Diffusion coefficient of a lattice gas whose particles have two internal states

Each site of an infinite chain is empty (0) or holds one particle, in state X or Y. Strings of adjacent sites change at these rates:
X0 ⇌ 0X: 1 both ways
XY ⇌ YX: 1 both ways
X ⇌ Y: 1 both ways
XX ⇌ YY: 1 both ways
In equilibrium the sites are independent, and 0, X, Y have probabilities 1/3, 1/3, 1/3. Particles are conserved, so there is no gap: if nothing else is conserved, hydrodynamics predicts that a wave of small wave number k relaxes at the rate Dk². Bound the Green–Kubo coefficient D.

Bounds are rounded outwards (lower ones down, upper ones up). Percentages come from the printed bounds, and the one after “at least” is rounded down.

The density is 2/3, and the particle number's variance per site is χ = 2/9. By the Varadhan–Spohn formula, Dχ is the infimum of ΣPc(d + δG)². The sum is over the forward moves, of probability P, rate c and particle displacement d, and δG is the change in any weighted count G of local patterns. G = 0 gives Dχ ≤ (1/9) = 1/9, so D ≤ 1/2.

Upper bounds. Let N count a pattern, with * for any site. Scaling one count optimally removes b²/A, where b = ΣPc·d·δG and A = ΣPc·δG². For G = N(XY) − N(YX), the flux Pc splits by (d, δG), apart from (0, 0), as (0, −2): 1/81, (0, −1): 4/27, (0, 1): 8/81, (1, 0): 4/81, (1, 1): 4/81, (1, 2): 1/81. The distinct gains from a pattern of up to 3 sites that contains no 0, alone or less its mirror image:
G | b | A | D ≤
N(XY) | 1/27 | 8/27 | 0.4792
N(XXY) | 1/81 | 14/81 | 0.4961
N(XY) − N(YX) | 2/27 | 32/81 | 0.4375
N(XXY) − N(YXX) | 2/81 | 146/729 | 0.4864

Lower bounds. Take other reversible rates a, of either sign, on the same moves, such that forward minus backward rates in a window equal h(window less its last site) − h(window less its first). Then ΣPa·δG = 0 for every G, and Cauchy–Schwarz gives Dχ ≥ (ΣPad)²/Σ(Pa²/c).
With each rule padded to 2 sites (an odd extra site goes on the right), take a = 4 for X0→0X, 3 for XY→YX, 1 for XX→YX, 1 for XY→YY, −1 for XX→YY, and otherwise 0. Then h = 4[X], where brackets test a pattern. So Dχ ≥ (4/9)²/(28/9), and D ≥ 2/7.
With each rule padded to 3 sites (an odd extra site goes on the right), take a = 20 for X00→0X0, 20 for X0X→0XX, 20 for X0Y→0XY, 7 for XY0→YX0, 3 for XYX→YXX, 3 for XYY→YXY, 8 for 0XX→0YX, 8 for 0XY→0YY, −5 for XX0→XY0, −1 for XXX→XYX, −1 for XXY→XYY, −5 for YX0→YY0, −1 for YXX→YYX, −1 for YXY→YYY, −3 for XX0→YY0, 1 for XXX→YYX, 1 for XXY→YYY, and otherwise 0. Then h = 20[X*] − 8[XX] − 8[XY] + 8[YX] + 8[YY]. So Dχ ≥ (20/9)²/(1460/27), and D ≥ 30/73.

Optimizing over all patterns, or all such rates, within a window:
sites | independent choices of a | D ≥ | D ≤ | seconds
2 | 2 | 0.2857 | 0.4375 | <0.01
3 | 6 | 0.4109 | 0.43616 | 0.01
4 | 19 | 0.4314 | 0.43608 | 0.06
5 | 55 | 0.43561 | 0.43608 | 0.7
6 | 168 | 0.43595 | – | 1

So 0.43595 ≤ D ≤ 0.43608, a width of 0.030% of the upper bound. The uncorrelated estimate G = 0 is too high by at least 14%. With the same rates at other densities (a on 5 sites, G on 4):
density | bound from G = 0 | D ≥ | D ≤
2/11 | 0.5000 | 0.4810 | 0.4814
2/5 | 0.5000 | 0.4598 | 0.4603
6/7 | 0.5000 | 0.4193 | 0.4198
18/19 | 0.5000 | 0.4119 | 0.4123